Three protons and three neutrons in the 0h11/2 shell with pairing and a hexadecapole force: bounds on the lowest I = 18, T = 0 level

Three protons and three neutrons occupy one j = 11/2 orbit, a finite basis of 24 states. In MeV,
H = −3 n₀ − 0.72 n₁ − 0.27 n₂ + 0.18 n₃ + 0.43 n₄ + 0.39 n₅ + 0.09 n₆ − 0.28 n₇ − 0.4 n₈ − 0.06 n₉ + 0.48 n₁₀ − 0.18 n₁₁,
where n_J counts the pairs of angular momentum J = 0, …, 11 (isospin 1 for even J, 0 for odd). The pair energies are those of a hexadecapole–hexadecapole attraction, rounded, with a further 2 MeV of attraction for J = 0. Bound E, the lowest of the 16 levels with total spin I = 18 and isospin T = 0.

Bounds are rounded outwards (lower ones down, upper ones up), and the certificate's collected terms down. Gaps and percentages come from the printed numbers.

⟨H⟩ depends only on the mean n_J ≥ 0, so minimizing it under any conditions that every state obeys bounds E from below. There are 6·5/2 = 15 pairs, so E ≥ 15·(−3) = −45. Written as a sum over pairs, T² fixes Y = n₀ + n₂ + n₄ + n₆ + n₈ + n₁₀ at T(T + 1)/2 + 3·6·4/8 = 9. Likewise I² fixes X = 2 n₁ + 6 n₂ + 12 n₃ + 20 n₄ + 30 n₅ + 42 n₆ + 56 n₇ + 72 n₈ + 90 n₉ + 110 n₁₀ + 132 n₁₁ at I(I + 1) + 6·4·j(j + 1) = 342 + 858 = 1200. These sum rules give −15.173, at n₀ = 291/55, n₁₀ = 204/55 and n₁₁ = 6.

The square of the rank-k multipole operator (k = 2, …, 11) can't be negative. Recoupled into pairs, it is G_k = 6 + 2 Σ R_k(J) n_J ≥ 0, with R_k(J) = −12(−1)^J{11/2 11/2 J; 11/2 11/2 k} (a 6j symbol). The isovector one (k ≥ 1) is G′_k = 18 + 2 (Σ_(J even) − 3 Σ_(J odd)) R_k(J) n_J ≥ 0. The SO(5) quasi-spin Casimir gives n₀ = [(6 − v)(24 − v)/4 + t(t + 1)]/12 at seniority v and reduced isospin t. State counting allows (v, t) = (4, 1) and (6, 0), with n₀ = 1 and 0, so n₀ ≤ 1.

Of these 22 inequalities the minimum violates eight. Each step imposes the violated one that raises the bound most. Only the closest runners-up are named, and bounds come from the unrounded minima.
1. Imposing n₀ ≤ 1 gives E ≥ −7.978, at n₀ = 1, n₁ = 84/65, n₈ = 8 and n₁₁ = 306/65. In its place, G′₁ (which was −19) would give −10.494, G₇ (which was −4.9) would give −10.657 and G₉ (which was −4.6) would give −11.825.
2. G₇ = 6 − (461890 n₀ + 100130 n₁ − 204782 n₂ − 132430 n₃ + 127585 n₄ + 135185 n₅ − 114855 n₆ − 107031 n₇ + 182055 n₈ − 102985 n₉ + 27775 n₁₀ − 3025 n₁₁)/230945 is −2.81 there. Imposing G₇ ≥ 0 gives E ≥ −7.382, at n₀ = 1, n₁ ≈ 0.543, n₂ ≈ 1.47, n₈ ≈ 6.53 and n₁₁ ≈ 5.46. In its place, G′₂ (which was −12) would give −7.618 and G′₁ (which was −0.25) would give −7.936.
3. G′₁ = 18 − (286 n₀ − 834 n₁ + 262 n₂ − 714 n₃ + 206 n₄ − 498 n₅ + 118 n₆ − 186 n₇ − 2 n₈ + 222 n₉ − 154 n₁₀ + 726 n₁₁)/143 is −11 there. Imposing G′₁ ≥ 0 gives E ≥ −6.763, at n₀ = 1, n₂ ≈ 0.416, n₇ ≈ 2.24, n₈ ≈ 6.80, n₁₀ ≈ 0.782 and n₁₁ ≈ 3.76. In its place, G′₂ (which was −7.2) would give −7.306.
Now all 22 hold. For a certificate, subtract the conditions with rounded multipliers, collect terms, and give all 15 pairs the lowest coefficient:
H ≥ H − 0.9643 (1 − n₀) − 0.5849 G₇ − 0.07233 G′₁ − 0.5316 (Y − 9) − 0.01085 (X − 1200)
≥ 12.02876 − 1.25284 n₀ − 0.90995 n₁ − 1.25282 n₂ − 0.64675 n₃ + 0.10872 n₄ + 0.15498 n₅ − 1.12851 n₆ − 1.25276 n₇ − 1.25274 n₈ − 1.18504 n₉ − 1.25265 n₁₀ − 1.25265 n₁₁
≥ 12.02876 − 15·1.25284 ≥ −6.764. The unrounded certificate, which isn't printed, proves the stronger −6.763.
Leaving out one group at a time, the linear program falls to −8.125 without seniority, to −7.575 without the odd-rank G_k and to −7.382 without the G′_k, and can spare the even-rank G_k.

Trial states in this sector bound E from above. One of greatest G₂, with n_J ≈ 0.23, 0.21, 1.43, 0.76, 1.09, 0.79, 0.24, 0.22, 1.08, 0.87, 4.93, 3.15, gives E ≤ 0.969. The best I = 18, T = 0 vector in 158 determinants (20 ms), with n_J ≈ 0.65, 0.15, 0.45, 0.32, 0.23, 0.34, 0.86, 1.13, 3.73, 1.52, 3.08, 2.54, gives E ≤ −2.714. The best vector's excess of 4.050 MeV over −6.764 comes from the certificate's terms (multiplier times value in the unrounded state), led by 0.5849·3.23 for G₇ (47%), 0.07233·8.11 for G′₁ (14%), 1.40782·0.336 for n₅ (12%), 0.9643·0.345 for (1 − n₀) (8%) and 1.36156·0.225 for n₄ (8%).

For O of the form a†a†a† (T1) or a†a†a (T2), the three-body terms of O†O + OO† ≥ 0 cancel, which leaves 61 matrix conditions on the n_J, of size ≤ 12. Step 3 violates 14, above all T2 at rank 7/2 and isospin 1/2. That one implies −50 n₀ + 15 n₁ + 86 n₂ + 27 n₃ − 3 n₄ + 11 n₅ + 50 n₆ + 24 n₇ − 28 n₈ + 43 n₉ + 5 n₁₀ + 14 n₁₁ ≥ 0, where step 3 has −94, and this cut alone gives −6.106. With all 61, a minimum (uncertified) has n_J ≈ 1.00, 0.28, 0.52, 0.00, 0.00, 0.00, 0.47, 1.25, 5.09, 1.45, 1.92, 3.01.
conditions | E ≥ | gap | time
sum rules | −15.173 | 447% | <1 ms
linear program | −6.763 | 145% | 4 ms
+ T1 | −6.763 | 145% | 40 ms
+ T2 | −5.395 | 96% | 0.1 s
Gaps to the upper bound are shares of the 2.787 MeV of binding below 0.073, the mean energy of all T = 0 states. So −5.395 ≤ E ≤ −2.714 MeV, with the lower bound from the T2 row, whose own certificate isn't printed.

Nearby spins have these numbers of levels, two lower bounds and upper bound.
I | levels | linear program | + T1, T2 | E ≤
14 | 33 | −7.746 | −6.851 | −4.206
15 | 35 | −7.639 | −6.525 | −4.401
16 | 24 | −7.477 | −6.176 | −3.942
17 | 23 | −7.153 | −5.800 | −2.854
18 | 16 | −6.763 | −5.395 | −2.714
19 | 15 | −6.350 | −4.963 | −2.250
20 | 8 | −4.884 | −3.307 | −0.410
21 | 9 | −4.337 | −2.840 | −1.715
A further trial vector, of unrestricted spin, puts the lowest T = 0 level at or below −6.857. Run on all 27 possible spins, listed or not, the linear program leaves 1 ≤ I ≤ 17 for it, the least bound among the rest being −6.763 at I = 18. Adding T1 and T2 leaves 1 ≤ I ≤ 13, the least bound among the rest being −6.851 at I = 14.